Moment bounds for a dimer of face-sharing t₂g ions with nine electrons

The cluster has six orbitals and nine electrons, with model parameters in eV:
- ions A and B: orbitals a, e and e′ at ε = 0; U = 4, J = 0.8
Each atom has Σ εᵢnᵢ + U Σ nᵢ↑nᵢ↓, plus Kanamori's (U − 5J/2)nᵢnⱼ − 2J Sᵢ·Sⱼ + J(c†ᵢ↑c†ᵢ↓cⱼ↓cⱼ↑ + h.c.) for each pair of its orbitals. The hopping −t Σσ (c†ᵢσ cⱼσ + h.c.) has t = 1 for A(a)–B(a); t = −0.25 for A(e)–B(e) and A(e′)–B(e′).

E(S) is this finite model's lowest energy with total spin S, measured from 37.6 eV, the rounded minimum without hopping. Do high-degree operators on single atoms or bilinears between atoms give the better lower bound?

Bounds are rounded outwards (lower ones down, upper ones up, after a tiny safety margin that can shift even round values). Gaps and percentages come from the printed numbers, and those marked ≤ are rounded up.

Writing n(s) for n electrons with spin s, the interacting atoms have these lowest energies at and near their fillings:
- A and B: 3(1/2) at 7.2; 3(3/2) at 4.8; 4(0) at 15.2; 4(1) at 13.6; 5(1/2) at 24; 6(0) at 36

Without hopping, a lowest state has 4(1) on A and 5(1/2) on B, at 13.6 + 24. With it, numerical eigenvectors give E(1/2) ≤ −1.00995 and E(3/2) ≤ −1.21789. For certified lower bounds we minimize ⟨H⟩ over symmetric moments that make ⟨X†Y⟩ positive semidefinite for X and Y in one list for the whole cluster, in a state annihilated by Σnᵢ − 9, by the total Sᶻ − S and S⁺, and by operators that lead to an impossible sector. The list always has 1, c, c† and the bilinears within each atom.

One route adds the bilinears between atoms, which gives the D, Q and G conditions. The other makes each interacting atom's density matrix positive, and adds the spin-½ parts of its cubic operators c†cc and quintic ones c†c†ccc, with adjoints, in which just one orbital, a hopping one, appears an odd number of times. For example, with A's orbitals numbered in order, the commutator of c₁↑ with that atom's energy is 4n₁↓c₁↑ + 1.6n₂↑c₁↑ + 2.4n₂↓c₁↑ − 0.8S⁻₂c₁↓ + 0.8c†₁↓c₂↓c₂↑ + 1.6n₃↑c₁↑ + 2.4n₃↓c₁↑ − 0.8S⁻₃c₁↓ + 0.8c†₁↓c₃↓c₃↑. Spin dressing adds Sᶻc↑ + S⁻c↓, with an ion's spin and another atom's hopping electron.

constraints | moments for each S | seconds | E(1/2) ≥ | E(3/2) ≥ | gap/|E(3/2)|
atomic density matrices | 106, 106 | 0.4 | −2.251 | −1.501 | 23%
those + cubic | 216, 216 | 1 | −1.566 | −1.2597 | 3.4%
those + cubic + quintic | 1254, 1254 | 33 | −1.493 | −1.21790 | ≤0.01%
DQG | 96, 96 | 0.2 | −1.166 | −1.2603 | 3.5%
DQG + atomic density matrices | 134, 134 | 0.8 | −1.137 | −1.2597 | 3.4%
both routes | 1260, 1260 | 32 | −1.0202 | −1.21790 | ≤0.01%
both + spin dressing | 1368, 1368 | 44 | −1.0185 | −1.21790 | ≤0.01%

For the quartet, which hopping takes down to −1.22 eV, the atomic route ends within 0.01 meV, while DQG leaves 42.41 meV. The trial states put the doublet 207.94 meV above the quartet, and the table proves at least 199.39 meV. These are some uncertified optimal moments for S = 3/2, each rounded on its own, where a hop is Σσ (c†c + h.c.).

mean of | first row | with cubic | DQG | last row | trial state, symmetrized
electrons in A(a) | 1.500 | 1.500 | 1.500 | 1.500 | 1.500
electrons in A(e) | 1.500 | 1.500 | 1.500 | 1.500 | 1.500
spin squared on A | 1.375 | 1.375 | 1.372 | 1.388 | 1.388
hop A(a)–B(a) | 1.000 | 0.898 | 0.886 | 0.945 | 0.945
hop A(e)–B(e) | −1.000 | −0.724 | −0.711 | −0.712 | −0.712
spin product of A and B | 0.500 | 0.500 | 0.503 | 0.487 | 0.487

Scaling every hopping changes the comparison as follows.

S | factor | E(S) ≤ | with cubic | gap | DQG | gap
1/2 | 0.25 | −0.1580 | −0.392 | 148% | −0.455 | 188%
1/2 | 0.5 | −0.3576 | −0.783 | 119% | −0.612 | 71%
1/2 | 2 | −2.8529 | −3.265 | 14% | −2.8926 | 1.4%
1/2 | 4 | −7.0425 | −7.234 | 2.7% | −7.0556 | 0.19%
3/2 | 0.25 | −0.2857 | −0.3150 | 10% | −0.483 | 69%
3/2 | 0.5 | −0.5853 | −0.6299 | 7.6% | −0.689 | 18%
3/2 | 2 | −2.5698 | −2.5838 | 0.54% | −2.5838 | 0.54%
3/2 | 4 | −5.4297 | −5.4330 | 0.061% | −5.4330 | 0.061%